Raising a lower bound with many small moment matrices: one Si=C bond of the molecule C=[Si](C)CC with its H6–C1–Si–C3 dihedral at 125°

The molecule C₄H₁₀Si (SMILES C=[Si](C)CC, with its heavy atoms numbered from the left), turned about its C1–Si bond so that the dihedral H6–C1–Si–C3 is 125° (from 180°). Bond lengths in Å: C1–Si 1.75. We keep 4 electrons in 4 localized RHF/6-31G orbitals, and freeze the other 44. Filled in the mean field: 1 = σ(C1–Si), 2 = π(C1–Si). Empty: 3 = π*(C1–Si), 4 = σ*(C1–Si).

Let a_p and b_p remove an up and a down electron from orbital p, and E_pq = a_p†a_q + b_p†b_q. Then H = Σ h_pq E_pq + ½ Σ (pq|rs) (E_pq E_rs − δ_qr E_ps) is defined by these rounded integrals, with h_pq = h_qp and (pq|rs) = (qp|rs) = (rs|pq). Any others are set to zero. That can drop small repulsion integrals, apart from their mean field, which we add to h. With that and the rounding, this H is only a model of the active space. Energies are in millihartree.
h11 = −2059, h22 = −1461, h33 = −1089, h44 = −1158, h14 = −194, h23 = −133
(11|11) = 600, (11|22) = 423, (11|33) = 358, (11|44) = 514, (22|22) = 394, (22|33) = 305, (22|44) = 389, (33|33) = 344, (33|44) = 349, (44|44) = 481
(12|12) = 52, (13|13) = 25, (14|14) = 113, (23|23) = 51, (24|24) = 21, (34|34) = 29
(11|14) = 76, (11|23) = 43, (22|14) = 60, (22|23) = 54, (33|14) = −12, (33|23) = −15, (44|14) = 70, (44|23) = 34
(12|13) = 7, (12|24) = 3, (12|34) = 20, (13|24) = 13, (13|34) = −15, (14|23) = 53

E₀ is the lowest energy of this finite-basis H for N↑ = 2 up and N↓ = 2 down electrons. Write u_p = a_p†a_p and d_p = b_p†b_p for the occupations. ⟨H⟩ is linear in the moments, the expectation values of normal-ordered products, which make up the reduced density matrices (RDMs). As H is real, we can take the state to be real, so that a product and its adjoint have the same moment. We also average every state over exchanging up and down, so that ⟨d1⟩ = ⟨u1⟩ and so on. Minimizing ⟨H⟩ over all values of the moments that meet a chosen set of necessary conditions is a semidefinite program, and gives a lower bound (the variational 2-RDM method, or bootstrap).

The N-representability conditions that we impose are:
- Sum rules: ⟨(N↑ − 2)X⟩ = ⟨(N↓ − 2)X⟩ = 0, where X is 1, a_p†a_q or b_p†b_q.
- Box bounds: a product of occupations has a moment between 0 and 1, and any other moment is within ±0.5.
- ⟨A†A⟩ ≥ 0 for each single operator A that is a product of one or two creators or annihilators.
- The square O†O has ⟨O†O⟩ ≥ 0 for every real combination O of the operators in a chosen basis, so that their moment matrix ⟨A†B⟩ is positive semidefinite. It has a block for each way of changing N↑ and N↓, up to exchanging them: a†a (with b†b and 1), a†b, aa, ba, a†a†, a†b†, a and a†. Complete blocks give the P (pair), Q (hole pair) and G (particle–hole) conditions.

This H is small enough to diagonalize, so we do that first. To make a trial state, we take the main kets of the exact lowest state, and optimize and round their amplitudes. This trial state, which we don't normalize, gives an upper bound. In its kets, pq creates the singlet pair a_p†b_q† + a_q†b_p†, and pp creates a_p†b_p†.
ψ = 200|11 22⟩ − 21|11 33⟩ − 13|22 44⟩ − 9|11 23⟩ − 6|14 23⟩ − 4|11 44⟩ + 3|12 34⟩ − 3|22 33⟩ − 2|14 33⟩
Its energy is U ≈ −4479.075, and its correlation energy, counted from its first ket, is 21. The orbitals hold 1.98, 1.97, 0.03 and 0.02 electrons. By the gap we mean U minus the lower bound, and by a gain or loss a rise or fall of the lower bound. We also solve with complete blocks beforehand, and use that bound and E₀ to judge our progress and decide when to stop.

We start with these operators in the basis:
Complete blocks: a†a, a†b
The bound is then −4482.89.

Small matrices are cheaper than large ones, so instead of enlarging that basis we now choose small sets of operators of one type, and require each set's own moment matrix to be positive semidefinite. Sets may overlap. A step can start a new set, extend one, or merge two, and its cost is the number of new entries below the diagonal. At each step we look for moves that would rule out the current minimizer, and shortlist them by cheap estimates that use ψ. We try each candidate by solving again, and keep the one that gains most for its cost. Those that we show or work through are picked afterwards: the best of each sort of move, and a random sample of the others. Choices are made before rounding, and ties or very near ties are broken arbitrarily. Gains, losses and computed bounds follow from the rounded gaps, so a very small gain or loss shows as zero. Moments, matrix entries, weights and other diagnostics are each rounded from unrounded values, so they can disagree in the last digits, or show as zero when small. Numbers are computed in floating point unless they are called proved. Proved bounds are rounded outwards, and the windows between them come from the printed numbers, as do percentages. By the minimizer we mean the optimal moments, taken near their analytic centre if they aren't unique.

The dual solution is a certificate: it writes ⟨H⟩ as the bound plus nonnegative terms, such as weighted squares. A term's slack is its value in ψ, so the slacks add up to the gap and show where the bound, or ψ, falls short. In a tight certificate, an operator's square can therefore have a large weight only if the operator nearly annihilates ψ. A certificate's split into squares isn't unique, so squares that we quote in different places can come from different splits.

Step 1. The gap is 3.81. We try 18 candidates, and show 4.
Slack in each block or other part of the certificate, leaving out any that rounds to zero: box bounds 0.04, single operators 0.08, a†a 2.94, a†b 0.75.
Terms with most slack, taking at most one from each block: the square of a3†a4 + b3†b4 + 0.71 a1†a2 + 0.71 b1†b2 + … with weight 75 has 0.7; the square of a1†b2 − 0.6 a3†b4 − 0.39 a1†b3 + 0.27 a4†b3 + … with weight 63 has 0.35.
The minimizer has ⟨a1†b4†b2a3⟩ = −0.00305 (−0.0010 in ψ; coefficient 52 in ⟨H⟩, counting every term with this moment), ⟨u1d4⟩ = 0.00183 (0.0033 in ψ) and ⟨u2d3⟩ = 0.0042. For O = b4a1 + 0.7 b2a3,
⟨O†O⟩ = ⟨u1d4⟩ + 0.49⟨u2d3⟩ + 1.4⟨a1†b4†b2a3⟩ = 0.00183 + 0.00206 − 0.00427 = −0.00038, against 0.0044 in ψ.
candidate | a violated O | ⟨O†O⟩ | in ψ | cost | gain
start {a4a1, a3a2} | a3a2 + 0.9 a4a1 | −0.00031 | 0.000011 | 1 | 0.04
start {b4a1, b2a3} | b4a1 + 0.7 b2a3 | −0.00038 | 0.0044 | 1 | 0.01
start {a1†b1†, a3†b2†, a4†b1†} | a4†b1† + 0.8 a3†b2† + 0.2 a1†b1† | −0.0011 | 0.0040 | 3 | 0.03
start {a1†b1†, a3†b3†, a4†b4†} | a1†b1† + 0.1 a4†b4† + 0.06 a3†b3† | −0.0042 | 0.0034 | 3 | 1.03
We start {a1†b1†, a3†b3†, a4†b4†}.

Step 2. The gap is 2.775. We try 14 candidates, and show 4.
candidate | a violated O | ⟨O†O⟩ | in ψ | cost | gain
add a1†b4† to {a1†b1†, a3†b3†, a4†b4†} | (no short one found with round coefficients and a sizeable violation) | – | – | 3 | 0.009
add a2†b2† to {a1†b1†, a3†b3†, a4†b4†} | a2†b2† + 0.9 a1†b1† + 0.2 a3†b3† + 0.1 a4†b4† | −0.010 | 0.0076 | 3 | 0.740
start {b1a1, b2a2, b4a4} | b4a4 + 0.1 b1a1 + 0.05 b2a2 | −0.0026 | 0.0023 | 3 | 0.350
start {a1†b1†, a3†b2†, a4†b4†} | a1†b1† + 0.7 a3†b2† + 0.08 a4†b4† | −0.0020 | 0.0023 | 3 | 0.034
We add a2†b2† to {a1†b1†, a3†b3†, a4†b4†}.

Step 3. The gap is 2.035. We try 10 candidates, and show 4.
Slack by part: box bounds 0.02, single operators 0.04, a†a 1.53, a†b 0.21, a†b† 0.24.
Terms with most slack: the square of a1†a2 + b1†b2 + 0.53 a4†a3 + 0.53 b4†b3 + … with weight 141 has 0.6; the square of a1†b1† + 0.41 a2†b2† + 0.09 a4†b4† + 0.08 a3†b3† with weight 258 has 0.24.
The minimizer has ⟨a1†a4†a3a2⟩ = −0.0011 (−0.0005 in ψ; coefficient 28 in ⟨H⟩), ⟨u1u4⟩ = 0 (0.0006 in ψ) and ⟨u2u3⟩ = 0.0002. For O = a4a1 + 0.9 a3a2,
⟨O†O⟩ = ⟨u1u4⟩ + 0.81⟨u2u3⟩ + 1.8⟨a1†a4†a3a2⟩ = 0.00000 + 0.00016 − 0.00198 = −0.00182, against 0.00004 in ψ.
candidate | a violated O | ⟨O†O⟩ | in ψ | cost | gain
add a2†b3† to {a1†b1†, a2†b2†, a3†b3†, a4†b4†} | a1†b1† + 0.9 a2†b2† + 0.6 a2†b3† + 0.1 a3†b3† + 0.1 a4†b4† | −0.0010 | 0.0015 | 4 | 0.029
start {a4a1, a3a2} | a4a1 + 0.9 a3a2 | −0.0018 | 0.00004 | 1 | 0.123
start {b2a3, b3a3, b1a4} | b2a3 + b1a4 − 0.5 b3a3 | −0.0025 | 0.0030 | 3 | 0.060
start {a1†b4†, a2†b2†, a2†b3†} | a2†b3† + 0.9 a1†b4† + 0.5 a2†b2† | −0.0012 | 0.0026 | 3 | 0.015
We start {a4a1, a3a2}.

Step 4. The gap is 1.912. We try 12 candidates, and show 6.
candidate | a violated O | ⟨O†O⟩ | in ψ | cost | gain
add a2†b3† to {a1†b1†, a2†b2†, a3†b3†, a4†b4†} | a1†b1† + 0.8 a2†b2† + 0.7 a2†b3† + 0.1 a3†b3† + 0.1 a4†b4† | −0.0016 | 0.0027 | 4 | 0.040
add a3†b2† to {a1†b1†, a2†b2†, a3†b3†, a4†b4†} | a1†b1† + 0.8 a2†b2† + 0.7 a3†b2† + 0.1 a3†b3† + 0.1 a4†b4† | −0.0016 | 0.0027 | 4 | 0.040
start {b1a1, b2a2, b4a4} | b4a4 + 0.07 b1a1 + 0.03 b2a2 | −0.0017 | 0.00021 | 3 | 0.154
start {b1a1, b3a3, b4a4} | b4a4 + 0.1 b3a3 + 0.08 b1a1 | −0.00081 | 0.0012 | 3 | 0.027
start {b4a1, b1a4} | b4a1 − b1a4 | −0.00010 | 0.0012 | 1 | 0.000
start {b2a3, b3a3, b1a4} | b2a3 + 0.9 b1a4 − 0.5 b3a3 | −0.0033 | 0.0026 | 3 | 0.102
We start {b1a1, b2a2, b4a4}.

Step 5. The gap is 1.758. We try 9 candidates, and show 4.
candidate | a violated O | ⟨O†O⟩ | in ψ | cost | gain
add b3a3 to {b1a1, b2a2, b4a4} | b4a4 + 0.9 b3a3 + 0.1 b1a1 + 0.1 b2a2 | −0.0062 | 0.0011 | 3 | 0.225
add a2†b3† to {a1†b1†, a2†b2†, a3†b3†, a4†b4†} | a1†b1† + 0.9 a2†b2† + 0.8 a2†b3† + 0.1 a3†b3† + 0.1 a4†b4† | −0.0016 | 0.0025 | 4 | 0.030
start {a1†b4†, a2†b3†, a4†b1†} | a1†b4† − 0.7 a4†b1† + 0.4 a2†b3† | −0.0010 | 0.0011 | 3 | 0.096
start {a1†b4†, a4†b1†} | a1†b4† − a4†b1† | −0.00014 | 0.00088 | 1 | 0.005
We add b3a3 to {b1a1, b2a2, b4a4}.

Step 6. The gap is 1.533. We try 13 candidates, and show 4.
The minimizer has ⟨a1†b1†b3a2⟩ = −0.0031 (−0.0007 in ψ; coefficient 28 in ⟨H⟩) and ⟨a1†b1†b4a4⟩ = −0.070 (−0.063 in ψ; coefficient 226 in ⟨H⟩). For A = a1†b1†, B = a2†b3† and C = a4†b4†,
⟨A†A⟩ = 1 − 2⟨u1⟩ + ⟨u1d1⟩ = 0.00611
⟨A†B⟩ = ⟨a1†b1†b3a2⟩ = −0.00311, ⟨B†B⟩ = 1 − ⟨u2⟩ − ⟨u3⟩ + ⟨u2d3⟩ = 0.0047
⟨A†C⟩ = ⟨a1†b1†b4a4⟩ = −0.0704, ⟨B†C⟩ = ⟨a2†b3†b4a4⟩ = 0.003, ⟨C†C⟩ = 1 − 2⟨u4⟩ + ⟨u4d4⟩ = 0.99
So O = A + 0.6B + 0.07C has ⟨O†O⟩ = −0.00068, against 0.0015 in ψ.
candidate | a violated O | ⟨O†O⟩ | in ψ | cost | gain
add b1a4 to {b1a1, b2a2, b3a3, b4a4} | b4a4 + 0.6 b3a3 − 0.3 b1a4 + 0.09 b1a1 + 0.09 b2a2 | −0.00025 | 0.00070 | 4 | 0.021
add a2†b3† to {a1†b1†, a2†b2†, a3†b3†, a4†b4†} | a1†b1† + 0.9 a2†b3† + 0.3 a2†b2† + 0.08 a4†b4† | −0.0019 | 0.0026 | 4 | 0.131
start {b4a1, b3a2, b3a3} | b3a2 + 0.9 b4a1 − 0.5 b3a3 | −0.0040 | 0.0026 | 3 | 0.249
start {a1†b1†, a2†b3†, a4†b4†} | a1†b1† + 0.6 a2†b3† + 0.07 a4†b4† | −0.00068 | 0.0015 | 3 | 0.014
We start {b4a1, b3a2, b3a3}.

We stop here, because the gap meets our target of 1.296. We did try 13 more candidates, which would have gained up to 0.254, but we leave them out. We end with 4 sets and 16 entries, for which the bound is −4480.359 and the gap is 1.284:
set | loss if removed
a4a1, a3a2 | 0.413
b1a1, b2a2, b3a3, b4a4 | 0.526
b4a1, b3a2, b3a3 | 0.249
a1†b1†, a2†b2†, a3†b3†, a4†b4† | 1.081
Merging all the sets of each type would take 22 entries and leave a gap of 1.218.

Completing every block, which gives all of P, Q and G, would leave a gap of 0.903. Adding the T1 and T2 conditions as well, ⟨O†O + OO†⟩ ≥ 0 for every cubic O, would leave 0.274.

The sum-of-squares certificate for the conditions that we chose, rounded to rational numbers and verified in exact arithmetic, proves E₀ ≥ −4480.360. These are some of its main squares:
weight | operator | slack
455 | b1†b4 + 0.59 a1†a4 + 0.24 b2†b3 − 0.18 u3 + … | 0.27
296 | a1†a4 + 0.26 a2†a3 − 0.15 d3 + 0.08 b4†b1 + … | 0.10
226 | a1†b1† + 0.49 a2†b2† + 0.08 a4†b4† + 0.07 a3†b3† | 0.06
114 | a1†b4 + 0.89 a2†b3 + 0.19 a3†b3 + 0.17 a4†b4 + … | 0.03
114 | b4a4 + 0.62 b3a3 + 0.08 b2a2 + 0.08 b1a1 | 0.03
102 | a1†a2 + 0.87 b1†b2 + 0.66 a4†a3 + 0.62 b4†b3 + … | 0.11
Since b1†b4 puts an electron into the nearly full σ(C1–Si), it nearly annihilates ψ, and its square averages to only 0.0071 there.
To see why a1†a4 and b4†b1 go together, note that a1†a4|22 44⟩ = b4†b1|11 22⟩. These kets have amplitudes −13 and 200 in ψ, so they cancel in a1†a4 + 0.065 b4†b1. Its square averages to 0.0030 in ψ, against 0.0071 for a1†a4 alone.
Note that a1†b1†|22 44⟩ = a4†b4†|11 22⟩. These kets have amplitudes −13 and 200 in ψ, so they cancel in a1†b1† + 0.065 a4†b4†. Its square averages to 0.00028 in ψ, against 0.0043 for a1†b1† alone.

With the trial state, we have proved −4480.360 ≤ E₀ ≤ −4479.075, a window of 1.285, or 6.1% of ψ's correlation energy. Our earlier diagonalization gave E₀ ≈ −4479.339, so the lower bound is off by 1.021 and the upper by 0.264.